The transverse-field Ising model on a polyhedron of 3 triangles, 3 quadrilaterals and 1 pentagon, at Γ = 4

With Pauli matrices on 8 sites, H = C − Γ Σ Xᵢ and C = Σ J ZᵢZⱼ over 13 bonds:
J = 1 on 1–2, 1–3, 1–6, 2–3, 2–7, 3–4, 3–5, 4–5, 4–8, 5–6, 6–7, 6–8, 7–8
Bound the lowest energy E₀.

Bounds are rounded outwards (lower ones down, upper ones up), and the values g(b) are rounded down before they are summed. Errors come from the printed bounds.

C is least, −7, in 8 configurations, such as {2,4,6} down, which frustrates 1–3, 3–5, 7–8. So −7 − 8×4 = −39 ≤ E₀ ≤ −32, the energy with every X = 1. Give each site half of its bonds' energy, of size at most ½Σ|J|. Xᵢ anticommutes with that, so E₀ ≥ −6×√(4² + 1.5²) − 2×√(4² + 2²) ≥ −34.577.

No off-diagonal element is positive, so E₀ ≥ min Hψ/ψ over configurations, for any ψ > 0 (Barta). Take ψ = r^(C/2) with r = 0.892. If flipping site i raises C by 2bᵢ, then Hψ/ψ = Σ g(bᵢ) with g(b) = −b/2 − 4×0.892ᵇ, which is at least −4.533 at b = 4, −4.339 at 3, −4.183 at 2, −4.068 at 1, −4 at 0, −3.985 at −1, −4.028 at −2, −4.136 at −3, −4.319 at −4. The worst configuration at each value of C:
C | configurations | down spins of the worst | Hψ/ψ
−7 | 8 | {2,4,6} | g(4) + 2g(3) + 4g(1) + g(0) ≥ −33.483
−5 | 28 | {1,5,7} | 3g(3) + g(2) + g(1) + g(0) + 2g(−1) ≥ −33.238
−3 | 42 | {3,6} | 2g(4) + 2g(1) + 4g(−1) ≥ −33.142
−1 | 52 | {2,6} | g(4) + g(3) + 2g(1) + 2g(−1) + g(−2) + g(−3) ≥ −33.142
1 | 56 | {1,7} | 2g(3) + g(1) + g(0) + g(−1) + g(−2) + 2g(−3) ≥ −33.031
3 | 36 | {2,3} | g(2) + 2g(1) + 3g(−1) + g(−3) + g(−4) ≥ −32.729
5 | 20 | {3} | g(4) + 4g(−1) + 2g(−3) + g(−4) ≥ −33.064
7 | 12 | {2} | g(3) + 2g(−1) + g(−2) + 3g(−3) + g(−4) ≥ −33.064
13 | 2 | {} | 6g(−3) + 2g(−4) ≥ −33.454
So Barta's bound is E₀ ≥ −33.483.

The eigenvector certifies −32.75990 ≤ E₀ ≤ −32.75989. It has mean X ≈ 0.98, and weight ≈ 0.070 on the 8 minima of C. Optimized Barta and Rayleigh bounds, with sizes counted after symmetry, and errors from that upper end relative to the 0.75989 that it gains below −32:
  log ψ ∝ C (1 parameter): −33.476 (94%) and −32.7544 (0.72%)
  a weight per bond (7 parameters): −33.267 (67%) and −32.7554 (0.59%)
  + ZᵢZⱼ at distance 2 (16 parameters): −32.791 (4.1%) and −32.75987 (<0.01%)
  + any function of each bᵢ (23 parameters): −32.7669 (0.92%) and −32.75988 (<0.01%)
Minimizing ⟨H⟩ subject only to ⟨O†O⟩ ≥ 0 needs no enumeration. It gives −32.773 (1.7%; 53 moments) with O spanned by 1 and single Paulis, −32.773 (1.7%; 117 moments) with bond ZZ too and −32.75998 (0.012%; 725 moments, 0.5 s) with all bond strings.

The two simple lower bounds at other fields, each retuned, with wC shared out among the sites and the rest bounded by C's minimum:
Γ | w | anticommutation ≥ | r | Barta ≥ | E₀ ≤
0.25 | 0.1 | −8.69 | 0.5 | −7.83 | −7.41
1 | 0.4 | −13.76 | 0.709 | −11.81 | −10.63
3 | 1 | −27.34 | 0.863 | −25.88 | −24.99
10 | 1 | −81.07 | 0.9528 | −80.66 | −80.31